Ground-state phase diagram of the Ising model on the AlB₂-type lattice

The infinite AlB₂-type lattice consists of the integer points (x, y, z) with z even and x − y divisible by 3 (type A), or z odd and x − y not divisible by 3 (type B), with metric R² = 2x² + 2xy + 2y² + z². Each site has a spin σ = ±1, and H = Σ J σᵢσⱼ, counting each pair once, with couplings labelled by symmetry class.

class | R² | example | pairs per site
1 | 2 | (1,0,1) to (0,1,1), B–B | 1
2 | 3 | (0,0,0) to (1,0,1), A–B | 4
3 | 4 | (1,0,−1) to (1,0,1), B–B | 2/3
3′ | 4 | (0,0,0) to (0,0,2), A–A | 1/3

Bound the ground-state energy per site, E₀, for all real J₁, J₂, J₃ and J₃′.

With spatial averages C = ⟨σᵢσⱼ⟩, the energy per site is E = J₁C₁ + 4J₂C₂ + (2/3)J₃C₃ + (1/3)J₃′C₃′. An inequality that holds in every state of a small cluster can be averaged over all the cluster's symmetry images. That makes it a linear constraint on these moments in any configuration, periodic or not. Below, a, b, c, … are the values on a cluster's sites, in order, and brackets give the classes of their pairs.

On the triangle a (0,0,0), b (1,0,1), c (0,0,2) [ab, bc in class 2; ac in 3′], ⟨(a−b+c)²⟩ = 3 − 4C₂ + 2C₃′ ≥ 1, as the sum is odd, so L₁ = 1 − 2C₂ + C₃′ ≥ 0.
On the triangle a (1,0,−1), b (0,0,0), c (1,0,1) [ab, bc in 2; ac in 3], (a−b+c)² ≥ 1 gives L₂ = 1 − 2C₂ + C₃ ≥ 0.
On the sites of L₁, (a+b+c)² ≥ 1 gives L₃ = 1 + 2C₂ + C₃′ ≥ 0.
On the sites of L₂, (a+b+c)² ≥ 1 gives L₄ = 1 + 2C₂ + C₃ ≥ 0.
On (0,0,0), (1,0,1), (0,1,1) [bc in 1; ab, ac in 2], (b+c−a)² ≥ 1 gives L₅ = 1 + C₁ − 2C₂ ≥ 0.
On the sites of L₅, (a+b+c)² ≥ 1 gives L₆ = 1 + C₁ + 2C₂ ≥ 0.

These, with the obvious 1 − C₁ ≥ 0, 1 − C₃ ≥ 0 and 1 − C₃′ ≥ 0, enclose a polytope with 9 vertices. As E is linear, its least value at a vertex bounds E₀ from below.

vertex | k with Lₖ = 0 | C₁ | C₂ | C₃ | C₃′ | E
I | 1, 2, 5 | 1 | 1 | 1 | 1 | (3J₁ + 12J₂ + 2J₃ + J₃′)/3
II | 3, 4, 6 | 1 | −1 | 1 | 1 | (3J₁ − 12J₂ + 2J₃ + J₃′)/3
III | 5, 6 | −1 | 0 | 1 | 1 | (2J₃ + J₃′ − 3J₁)/3
IV | 1, 3 | 1 | 0 | 1 | −1 | (3J₁ + 2J₃ − J₃′)/3
V | 2, 4 | 1 | 0 | −1 | 1 | (3J₁ − 2J₃ + J₃′)/3
VI | 1, 2, 3, 4 | 1 | 0 | −1 | −1 | (3J₁ − 2J₃ − J₃′)/3
VII | 1, 3, 5, 6 | −1 | 0 | 1 | −1 | (2J₃ − 3J₁ − J₃′)/3
VIII | 2, 4, 5, 6 | −1 | 0 | −1 | 1 | (J₃′ − 3J₁ − 2J₃)/3
IX | 1, 2, 3, 4, 5, 6 | −1 | 0 | −1 | −1 | (−3J₁ − 2J₃ − J₃′)/3

Periodic structures realize these:
I: σ = +1 everywhere.
II: σ = +1 on type A and σ = −1 on type B.
III: σ = −1 only where x − y ≡ 2 mod 3 (3-site cell).
IV: σ = −1 only where z ≡ 0 mod 4 (6-site cell).
V: σ = −1 only where z ≡ 1 mod 4 (6-site cell).
VI: σ = −1 only where z ≡ 0, 1 mod 4 (6-site cell).
VII: σ = −1 only where 4x − 4y + 3z ≡ 0, 5, 11 mod 12 (6-site cell).
VIII: σ = +1 only where 4x − 4y + 3z ≡ 1, 11 mod 12 (6-site cell).
IX: σ = −1 only where 4x − 4y + 3z ≡ 0, 1, 11 mod 12 (6-site cell).

As all 9 are realized, the bound is always exact. A realized vertex is a ground state wherever no adjacent vertex (in brackets) is lower, for example:
VII: 3J₁ + 6J₂ + J₃′ ≥ 0 (I), 3J₁ + J₃′ ≥ 6J₂ (II), J₃′ ≥ 0 (III), J₁ ≥ 0 (IV), J₃ ≤ 0 (IX).
VIII: 3J₁ + 6J₂ + 2J₃ ≥ 0 (I), 3J₁ + 2J₃ ≥ 6J₂ (II), J₃ ≥ 0 (III), J₁ ≥ 0 (V), J₃′ ≤ 0 (IX).
IX: 3J₁ + 6J₂ + 2J₃ + J₃′ ≥ 0 (I), 3J₁ + 2J₃ + J₃′ ≥ 6J₂ (II), J₁ ≥ 0 (VI), J₃ ≥ 0 (VII), J₃′ ≥ 0 (VIII).

The last table starts from the box in which each moment has its own range, and admits the Lₖ by cluster size. It counts the region's vertices and those that a structure realizes. The searches whose results were kept took 0.8 s.

inequalities | vertices | realized | relative volume
none | 16 | 2 | 4.00
up to 3 sites | 9 | 9 | 1.00